Which types of cubic operator raise the lower bound

Example 1: isoxazole, in the valence orbitals of 6-31G

Isoxazole (C₃H₃NO, SMILES c1cnoc1, with its heavy atoms numbered from the left). Its nuclei are fixed at these points, in Å:
C1 −1.176 −0.024 0
C2 −0.271 −1.11 0
N 0.961 −0.685 0
O 0.919 0.664 0
C5 −0.354 1.063 0
H6 −2.245 −0.053 0
H7 −0.482 −2.159 0
H8 −0.538 2.119 0
We keep 26 electrons in 23 localized RHF/6-31G valence orbitals, freeze 10 core electrons and leave out everything beyond the span of the intrinsic atomic orbitals (built on a minimal ANO-RCC basis). Filled in Hartree–Fock: 1 = σ(C1–C2), 2 = σ(C1–C5), 3 = π(C1–C5), 4 = σ(C1–H6), 5 = σ(C2–N), 6 = π(C2–N), 7 = σ(C2–H7), 8 = sp(N), 9 = σ(N–O), 10 = sp(O), 11 = p(O), 12 = σ(O–C5), 13 = σ(C5–H8). Empty: 14 = σ*(C1–C2), 15 = σ*(C1–C5), 16 = π*(C1–C5), 17 = σ*(C1–H6), 18 = σ*(C2–N), 19 = π*(C2–N), 20 = σ*(C2–H7), 21 = σ*(N–O), 22 = σ*(O–C5), 23 = σ*(C5–H8).

H is the Hamiltonian in these orbitals, defined by its integrals rounded to doubles, and E₀ is its lowest singlet energy, in this finite basis and not the continuum. Energies are in millihartree, measured from the Hartree–Fock energy, rounded to −244.46142 hartree. Hartree–Fock means the solution that our iterations reach, which need not be the lowest. Bounds are proved, rounding errors included, and other numbers are only computed. The bounds are rounded outwards, and the windows between them come from the printed numbers, as do percentages. A solve can stop short of its optimum, usually by under 0.1 millihartree, so two solves of the same program can differ slightly.

A lower bound L comes from a semidefinite program that writes H − L as a sum of squares, plus terms that vanish at this electron number and spin. The P, Q and G conditions supply the squares O†O in which O is a sum of terms a_p a_q (P), of terms a†_p a†_q (Q), or of terms a†_p a_q and a constant (G). The T2′ condition supplies (C + u)†(C + u) + (C + v)(C + v)†, whose three-body parts cancel. Here C is a sum of cubic terms a†_p a_q a_r, and u and v are sums of single annihilators. We use the doublet part of T2′, in which C has spin ½ and is a sum of terms E_pq a_r, where E_pq = a†_p↑ a_q↑ + a†_p↓ a_q↓. The dual program minimizes the energy over one- and two-electron density matrices that give the vanishing terms a zero mean and no allowed square a negative one. No real state need have these relaxed density matrices. A square's mean is a quadratic form in its coefficients, so each condition says that this form's matrix has no negative eigenvalue. To write it, we normal-order the terms with respect to Hartree–Fock, and count distinct products of spin-orbital operators as orthonormal.

An upper bound comes from a trial state, for which we try two or more choices of orbitals and starting point, suggested by a rough solve with T2′, and keep the most promising. Apart from the bound, we compute the state's second-order perturbation correction, from a random sample of its terms if there are too many to sum.

A selected-CI trial state of about 2 million determinants in localized orbitals gives E₀ ≤ −320.5, and second-order perturbation theory would lower its energy by 1.5. P, Q and G give E₀ ≥ −442.0, so the window between the bounds is 121.5 wide.

The whole T2′ matrix has rows for 23³ = 12167 index triples pqr. It gives E₀ ≥ −326.9, a window of 6.4. We now build it up by type, with u and v ranging over all orbitals. We sort the orbitals into classes: c = 3, 6, 16, 19 (most correlated, with an occupation in the trial state more than 0.06 from Hartree–Fock's); f = 1, 2, 4, 5, 7–13 (other filled); e = 14, 15, 17, 18, 20–23 (other empty). A pattern such as e†ce stands for the terms a†_p a_q a_r with p in e, one of q and r in c and the other in e, and ∗ is any orbital. Each round tries adding each of several patterns, and keeps the one that gains most. We stop after 11 rounds, or sooner if we have 94% of the whole matrix's gain or fewer than three candidates.

Before trying a change, we find the lowest and the fifth-lowest eigenvalue of the enlarged T2′ matrix at the present relaxed density matrices, in thousandths. A negative eigenvalue is a violation, and any above −0.05 is shown as 0.

We consider the patterns with at most one ∗. A round's candidates are those that hold under 45% of all triples and would add something, counting as one any that would add the same triples. If that makes 20 or more, we cut them down to those that would add at least 10% to our triples, or at least 2% of all triples. If there are more than twelve candidates, we make a quick estimate of the lowest eigenvalue with each, and try the seven with the lowest estimates, and four others at random.

Round 1. We try 11 of the 33 candidates.
pattern | new triples | lowest eigenvalue | fifth
c†ff | 484 | 0 | 0
c†e∗ | 1216 | −7.7 | −6.4
f†cf | 968 | −5.2 | −4.2
f†f∗ | 4235 | −13.2 | −9.9
f†e∗ | 3344 | −15.8 | −10.8
e†cf | 704 | 0 | 0
e†ff | 968 | −12.0 | −6.1
e†f∗ | 3080 | −14.8 | −10.1
∗†ff | 2783 | −16.5 | −9.0
∗†fe | 4048 | −12.2 | −11.3
∗†ee | 1472 | −12.5 | −6.8
Gains (here and below, from the unrounded bounds), largest first: ∗†fe 27.4, f†e∗ 26.9, f†f∗ 24.9, e†f∗ 21.7, ∗†ff 12.7, ∗†ee 8.0, e†ff 6.6, c†e∗ 5.6, f†cf 0.89, c†ff 0.01, e†cf 0.01.
We add ∗†fe, which makes 4048 triples and gives E₀ ≥ −414.6, a window of 94.1.

Round 2, with ∗†fe. We try 11 of the 26 candidates.
pattern | new triples | lowest eigenvalue | fifth
c†ce | 256 | −6.0 | −4.1
f†ff | 1331 | −4.6 | −3.3
f†f∗ | 2299 | −5.1 | −4.3
f†ee | 704 | −14.0 | −8.5
f†e∗ | 1408 | −15.0 | −10.4
e†cf | 704 | −3.5 | −1.4
e†c∗ | 1344 | −13.1 | −5.2
e†ff | 968 | −14.6 | −10.0
e†f∗ | 1672 | −15.3 | −10.4
∗†ff | 2783 | −17.0 | −11.0
∗†ee | 1472 | −14.1 | −8.6
Gains, largest first: ∗†ff 27.7, ∗†ee 20.9, f†e∗ 20.0, e†f∗ 19.7, e†ff 18.5, f†ee 16.2, f†f∗ 11.4, c†ce 11.0, f†ff 7.6, e†c∗ 6.5, e†cf 1.1.
We add ∗†ff, which makes 6831 triples and gives E₀ ≥ −387.0, a window of 66.5.

Round 3, with ∗†fe and ∗†ff. We try 11 of the 19 candidates.
pattern | new triples | lowest eigenvalue | fifth
c†ce | 256 | −6.1 | −4.0
c†c∗ | 672 | −16.7 | −11.2
f†c∗ | 1848 | −13.3 | −5.0
f†ee | 704 | −2.5 | −1.3
e†cf | 704 | −6.0 | −1.5
e†c∗ | 1344 | −14.2 | −5.7
e†e∗ | 1024 | −5.0 | −2.6
∗†cc | 368 | −15.7 | −8.9
∗†cf | 2024 | −13.8 | −6.8
∗†ce | 1472 | −14.2 | −5.5
∗†ee | 1472 | −4.7 | −3.1
Gains, largest first: c†c∗ 35.2, ∗†cf 25.0, ∗†ce 17.2, f†c∗ 13.5, c†ce 13.1, ∗†cc 12.5, ∗†ee 10.4, e†c∗ 7.8, f†ee 6.0, e†e∗ 5.4, e†cf 2.3.
We add c†c∗, which makes 7503 triples and gives E₀ ≥ −351.8, a window of 31.3.

Round 4, with ∗†fe, ∗†ff and c†c∗. We try 11 of the 17 candidates.
pattern | new triples | lowest eigenvalue | fifth
c†ee | 256 | −2.1 | −0.9
f†c∗ | 1848 | −6.4 | −4.3
f†e∗ | 1408 | −4.8 | −2.1
e†cc | 128 | −4.0 | −2.1
e†cf | 704 | −7.9 | −1.0
e†c∗ | 1344 | −8.7 | −4.4
e†e∗ | 1024 | −1.7 | −1.4
∗†cc | 304 | −4.9 | −2.6
∗†cf | 1672 | −9.4 | −2.1
∗†ce | 1216 | −5.0 | −2.0
∗†ee | 1472 | −2.3 | −1.8
Gains, largest first: e†c∗ 10.2, f†e∗ 10.1, f†c∗ 9.6, ∗†cf 8.4, ∗†ee 8.1, ∗†cc 6.2, e†cf 5.1, ∗†ce 3.7, e†e∗ 3.6, e†cc 3.5, c†ee 0.37.
We add e†c∗, which makes 8847 triples and gives E₀ ≥ −341.6, a window of 21.1.

Round 5, with ∗†fe, ∗†ff, c†c∗ and e†c∗.
pattern | new triples | lowest eigenvalue | fifth
c†ee | 256 | −0.4 | −0.1
f†cc | 176 | −1.4 | −0.7
f†cf | 968 | −4.5 | −0.8
f†ce | 704 | −1.8 | −0.2
f†c∗ | 1848 | −4.9 | −2.4
f†ee | 704 | −1.6 | −0.9
f†e∗ | 1408 | −2.3 | −1.5
e†ee | 512 | −1.4 | −0.6
∗†ee | 1472 | −1.7 | −1.3
Gains, largest first: f†c∗ 7.5, f†e∗ 7.3, ∗†ee 6.2, f†ee 4.8, f†cf 4.1, f†cc 2.3, e†ee 1.6, f†ce 1.2, c†ee 0.08.
We add f†c∗, which makes 10695 triples and gives E₀ ≥ −334.1, a window of 13.6.

Round 6, with ∗†fe, ∗†ff, c†c∗, e†c∗ and f†c∗.
pattern | new triples | lowest eigenvalue | fifth
c†ee | 256 | −0.1 | 0
f†ee | 704 | −1.6 | −1.0
e†ee | 512 | −1.0 | −0.5
∗†ee | 1472 | −1.7 | −1.1
Gains, largest first: ∗†ee 7.2, f†ee 5.8, e†ee 1.0, c†ee 0.09.
We add ∗†ee, which makes 12167 triples and gives E₀ ≥ −326.9, a window of 6.4.

Example 2: isoxazole with its C2–H7 bond stretched to 1.55 Å, in the valence orbitals of 6-31G

The definitions and methods carry over from above, with every symbol now referring to this example.

Isoxazole (C₃H₃NO, SMILES c1cnoc1, with its heavy atoms numbered from the left), with its C2–H7 bond stretched from 1.07 to 1.55 Å. Its nuclei are fixed at these points, in Å:
C1 −1.174 −0.011 0
C2 −0.268 −1.097 0
N 0.963 −0.672 0
O 0.921 0.677 0
C5 −0.352 1.076 0
H6 −2.242 −0.04 0
H7 −0.575 −2.616 0
H8 −0.535 2.132 0
We keep 26 electrons in 23 localized RHF/6-31G valence orbitals, freeze 10 core electrons and leave out everything beyond the span of the intrinsic atomic orbitals (built on a minimal ANO-RCC basis). Filled in Hartree–Fock: 1 = σ(C1–C2), 2 = σ(C1–C5), 3 = π(C1–C5), 4 = σ(C1–H6), 5 = σ(C2–N), 6 = π(C2–N), 7 = σ(C2–H7), 8 = sp(N), 9 = σ(N–O), 10 = sp(O), 11 = p(O), 12 = σ(O–C5), 13 = σ(C5–H8). Empty: 14 = σ*(C1–C2), 15 = σ*(C1–C5), 16 = π*(C1–C5), 17 = σ*(C1–H6), 18 = σ*(C2–N), 19 = π*(C2–N), 20 = σ*(C2–H7), 21 = σ*(N–O), 22 = σ*(O–C5), 23 = σ*(C5–H8).

Energies are in millihartree, measured from the Hartree–Fock energy, rounded to −244.37967 hartree.

A selected-CI trial state of about 1 million determinants in localized orbitals gives E₀ ≤ −338.5, and second-order perturbation theory would lower its energy by 3.0. P, Q and G give E₀ ≥ −467.5, so the window between the bounds is 129.0 wide.

The whole T2′ matrix has rows for 23³ = 12167 index triples pqr. It gives E₀ ≥ −346.9, a window of 8.4. We now build it up by type, with u and v ranging over all orbitals. We sort the orbitals into classes: c = 3, 6, 7, 16, 19, 20 (most correlated, with an occupation in the trial state more than 0.06 from Hartree–Fock's); f = 1, 2, 4, 5, 8–13 (other filled); e = 14, 15, 17, 18, 21–23 (other empty). Each round tries adding each of several patterns, and keeps the one that gains most per new triple.

We consider the patterns with at most one ∗. If there are more than twelve candidates, we make a quick estimate of the lowest eigenvalue with each, and try the seven with the lowest ratio of that to (new triples)^0.6, and four others at random.

Round 1. We try 11 of the 33 candidates.
pattern | new triples | lowest eigenvalue | fifth
c†cc | 216 | −12.8 | −7.2
c†c∗ | 1440 | −22.5 | −16.0
c†ff | 600 | 0 | 0
c†e∗ | 1638 | −7.9 | −6.5
f†f∗ | 3600 | −12.8 | −8.9
f†ee | 490 | −8.9 | −1.0
e†ce | 588 | −2.9 | −1.6
e†ff | 700 | −8.6 | −2.6
∗†cc | 828 | −18.0 | −12.1
∗†ff | 2300 | −14.9 | −6.7
∗†ee | 1127 | −10.3 | −4.3
Gains (here and below, from the unrounded bounds), largest first: f†f∗ 18.6, c†c∗ 10.0, ∗†ff 8.4, c†e∗ 5.9, ∗†cc 4.5, ∗†ee 4.1, f†ee 3.2, e†ff 2.9, c†cc 0.79, e†ce 0.07, c†ff 0.01.
We add c†c∗, which makes 1440 triples and gives E₀ ≥ −457.5, a window of 119.0.

Round 2, with c†c∗. We try 11 of the 29 candidates.
pattern | new triples | lowest eigenvalue | fifth
c†fe | 840 | −9.0 | −5.3
c†ee | 294 | −5.9 | −1.9
f†ce | 840 | −15.5 | −5.3
f†ee | 490 | −18.1 | −11.3
e†cf | 840 | −15.9 | −3.6
e†c∗ | 1680 | −22.3 | −9.7
e†ff | 700 | −18.7 | −12.0
e†ee | 343 | −9.2 | −6.6
∗†ff | 2300 | −23.9 | −17.5
∗†fe | 3220 | −15.5 | −13.8
∗†ee | 1127 | −19.4 | −12.4
Gains, largest first: ∗†ff 52.0, ∗†fe 45.1, ∗†ee 34.2, e†ff 28.0, f†ee 24.2, e†c∗ 11.4, e†ee 7.8, c†fe 7.5, f†ce 6.7, e†cf 4.5, c†ee 2.3.
We add f†ee, which makes 1930 triples and gives E₀ ≥ −433.3, a window of 94.8.

Round 3, with c†c∗ and f†ee. We try 11 of the 28 candidates.
pattern | new triples | lowest eigenvalue | fifth
c†ff | 600 | −9.0 | −3.8
c†ee | 294 | −7.5 | −1.8
f†cc | 360 | −8.7 | −3.6
f†ce | 840 | −13.9 | −8.6
f†c∗ | 2400 | −22.8 | −13.9
f†fe | 1400 | −11.1 | −7.5
f†e∗ | 2240 | −14.3 | −11.8
e†cc | 252 | −6.9 | −2.4
e†ee | 343 | −7.7 | −5.1
∗†ce | 1428 | −15.9 | −10.5
∗†ff | 2300 | −15.9 | −11.0
Gains, largest first: ∗†ff 37.7, f†e∗ 36.3, f†c∗ 34.1, f†fe 21.3, ∗†ce 20.0, f†ce 17.0, f†cc 8.2, e†ee 6.4, c†ff 4.3, c†ee 3.6, e†cc 2.9.
We add f†cc, which makes 2290 triples and gives E₀ ≥ −425.0, a window of 86.5.

Round 4, with c†c∗, f†ee and f†cc. We try 11 of the 26 candidates.
pattern | new triples | lowest eigenvalue | fifth
c†ff | 600 | −5.6 | −2.1
c†ee | 294 | −6.9 | −1.8
f†cf | 1200 | −5.8 | −4.6
f†ce | 840 | −19.6 | −9.2
f†c∗ | 2040 | −22.3 | −12.5
f†fe | 1400 | −11.1 | −7.5
f†e∗ | 2240 | −19.9 | −12.2
e†cc | 252 | −7.6 | −2.9
e†ee | 343 | −8.0 | −5.3
∗†ce | 1428 | −21.2 | −10.9
∗†ff | 2300 | −15.9 | −10.4
Gains, largest first: f†e∗ 41.6, ∗†ff 34.7, f†c∗ 25.8, ∗†ce 25.1, f†fe 22.8, f†ce 21.6, e†ee 7.2, f†cf 5.9, c†ee 3.9, c†ff 3.5, e†cc 2.5.
We add f†ce, which makes 3130 triples and gives E₀ ≥ −403.4, a window of 64.9.

Round 5, with c†c∗, f†ee, f†cc and f†ce. We try 11 of the 22 candidates.
pattern | new triples | lowest eigenvalue | fifth
c†ee | 294 | −8.7 | −2.2
c†e∗ | 1134 | −10.2 | −5.2
f†cf | 1200 | −7.7 | −3.7
f†f∗ | 3600 | −14.8 | −13.0
e†cc | 252 | −6.4 | −2.0
e†cf | 840 | −4.0 | −1.9
e†ce | 588 | −4.8 | −3.5
e†ff | 700 | −7.3 | −4.8
e†fe | 980 | −11.0 | −8.4
e†ee | 343 | −7.6 | −4.7
∗†ee | 637 | −8.7 | −6.3
Gains, largest first: f†f∗ 29.1, e†fe 13.7, ∗†ee 12.7, e†ff 10.7, c†e∗ 10.6, e†ee 7.3, c†ee 6.6, f†cf 4.2, e†ce 3.4, e†cc 2.3, e†cf 2.3.
We add c†ee, which makes 3424 triples and gives E₀ ≥ −396.8, a window of 58.3.

Round 6, with c†c∗, f†ee, f†cc, f†ce and c†ee. We try 11 of the 19 candidates.
pattern | new triples | lowest eigenvalue | fifth
c†f∗ | 1440 | −5.7 | −4.4
f†ff | 1000 | −7.8 | −5.8
f†fe | 1400 | −10.1 | −7.9
e†cf | 840 | −3.7 | −0.4
e†ce | 588 | −5.0 | −3.4
e†ff | 700 | −7.3 | −5.1
e†fe | 980 | −10.2 | −8.1
e†f∗ | 2520 | −11.2 | −9.8
e†ee | 343 | −7.2 | −4.8
e†e∗ | 1911 | −11.5 | −9.6
∗†ff | 2300 | −13.0 | −8.6
Gains, largest first: e†f∗ 24.9, ∗†ff 23.2, f†fe 18.9, e†e∗ 17.3, e†fe 11.6, e†ff 11.0, e†ee 6.1, f†ff 5.9, c†f∗ 5.5, e†ce 2.7, e†cf 1.5.
We add e†ee, which makes 3767 triples and gives E₀ ≥ −390.7, a window of 52.2.

Round 7, with c†c∗, f†ee, f†cc, f†ce, c†ee and e†ee. We try 11 of the 18 candidates.
pattern | new triples | lowest eigenvalue | fifth
c†ff | 600 | −2.3 | −0.4
f†ff | 1000 | −5.8 | −4.1
f†fe | 1400 | −10.7 | −7.0
f†f∗ | 3600 | −14.0 | −10.3
e†ff | 700 | −8.5 | −5.2
e†fe | 980 | −7.6 | −6.1
e†f∗ | 2520 | −9.2 | −7.2
e†e∗ | 1568 | −8.0 | −6.3
∗†cf | 2040 | −7.0 | −3.8
∗†ff | 2300 | −14.3 | −7.5
∗†fe | 3220 | −11.7 | −10.0
Gains, largest first: f†f∗ 26.4, ∗†fe 25.5, ∗†ff 21.7, e†f∗ 20.6, f†fe 19.4, e†ff 11.9, e†e∗ 11.2, e†fe 9.3, ∗†cf 6.6, f†ff 5.9, c†ff 1.6.
We add e†ff, which makes 4467 triples and gives E₀ ≥ −378.8, a window of 40.3.

Round 8, with c†c∗, f†ee, f†cc, f†ce, c†ee, e†ee and e†ff. We try 11 of the 17 candidates.
pattern | new triples | lowest eigenvalue | fifth
c†ff | 600 | −4.3 | −0.7
c†f∗ | 1440 | −5.5 | −3.2
f†cf | 1200 | −5.2 | −2.7
f†ff | 1000 | −4.6 | −2.6
f†fe | 1400 | −7.2 | −4.8
f†f∗ | 3600 | −9.9 | −6.7
e†cc | 252 | −1.6 | −0.9
e†ce | 588 | −2.0 | −0.9
e†f∗ | 1820 | −4.3 | −3.5
∗†ff | 1600 | −7.2 | −3.0
∗†fe | 3220 | −8.3 | −6.4
Gains, largest first: f†f∗ 20.0, ∗†fe 19.1, f†fe 14.9, ∗†ff 9.8, e†f∗ 8.7, c†f∗ 7.5, f†ff 6.0, f†cf 4.6, c†ff 3.9, e†cc 1.8, e†ce 1.4.
We add f†fe, which makes 5867 triples and gives E₀ ≥ −363.9, a window of 25.4.

Round 9, with c†c∗, f†ee, f†cc, f†ce, c†ee, e†ee, e†ff and f†fe. We try 11 of the 16 candidates.
pattern | new triples | lowest eigenvalue | fifth
c†ff | 600 | −2.1 | −0.4
c†fe | 840 | −2.6 | −1.5
c†f∗ | 1440 | −3.4 | −2.2
f†cf | 1200 | −3.6 | −2.0
f†f∗ | 2200 | −4.3 | −2.8
e†cc | 252 | −1.4 | −0.9
e†cf | 840 | −2.8 | −0.3
e†ce | 588 | −1.7 | −0.8
e†fe | 980 | −2.7 | −0.4
e†f∗ | 1820 | −3.4 | −0.6
∗†cf | 2040 | −4.1 | −2.2
Gains, largest first: ∗†cf 5.5, c†f∗ 5.1, f†f∗ 5.1, f†cf 3.8, e†f∗ 3.8, c†fe 2.7, c†ff 2.3, e†cc 2.1, e†cf 1.9, e†fe 1.9, e†ce 1.5.
We add e†cc, which makes 6119 triples and gives E₀ ≥ −361.8, a window of 23.3.

Round 10, with c†c∗, f†ee, f†cc, f†ce, c†ee, e†ee, e†ff, f†fe and e†cc. We try 11 of the 15 candidates.
pattern | new triples | lowest eigenvalue | fifth
c†ff | 600 | −2.0 | −0.4
c†fe | 840 | −2.0 | −1.2
c†f∗ | 1440 | −3.3 | −1.6
f†cf | 1200 | −3.6 | −2.0
f†f∗ | 2200 | −4.3 | −2.9
e†cf | 840 | −2.8 | −0.4
e†c∗ | 1428 | −3.3 | −1.2
e†fe | 980 | −2.6 | −0.4
e†e∗ | 1568 | −3.1 | −1.2
∗†cf | 2040 | −4.2 | −2.3
∗†fe | 1820 | −2.8 | −1.4
Gains, largest first: ∗†cf 5.7, f†f∗ 5.1, c†f∗ 4.6, f†cf 3.9, ∗†fe 3.8, e†c∗ 3.4, e†e∗ 3.0, c†ff 2.3, c†fe 2.3, e†cf 1.9, e†fe 1.9.
We add c†ff, which makes 6719 triples and gives E₀ ≥ −359.5, a window of 21.0.

Round 11, with c†c∗, f†ee, f†cc, f†ce, c†ee, e†ee, e†ff, f†fe, e†cc and c†ff.
pattern | new triples | lowest eigenvalue | fifth
c†fe | 840 | −1.9 | −1.2
f†cf | 1200 | −3.3 | −1.5
f†ff | 1000 | −1.4 | −1.0
f†f∗ | 2200 | −3.9 | −2.5
e†cf | 840 | −3.2 | −0.5
e†ce | 588 | −2.0 | −0.8
e†c∗ | 1428 | −3.6 | −1.1
e†fe | 980 | −2.4 | −0.4
e†f∗ | 1820 | −4.0 | −0.8
e†e∗ | 1568 | −2.8 | −1.4
∗†cf | 2040 | −4.1 | −2.4
∗†fe | 1820 | −2.6 | −1.5
Gains, largest first: ∗†cf 5.6, f†f∗ 4.5, e†f∗ 4.4, e†c∗ 3.8, ∗†fe 3.8, f†cf 3.3, e†e∗ 3.1, c†fe 2.3, e†cf 2.3, e†fe 2.0, f†ff 1.5, e†ce 1.5.
We add f†cf, which makes 7919 triples and gives E₀ ≥ −356.2, a window of 17.7.

So 65% of the triples gain 111.3 of the possible 120.6, or 92%.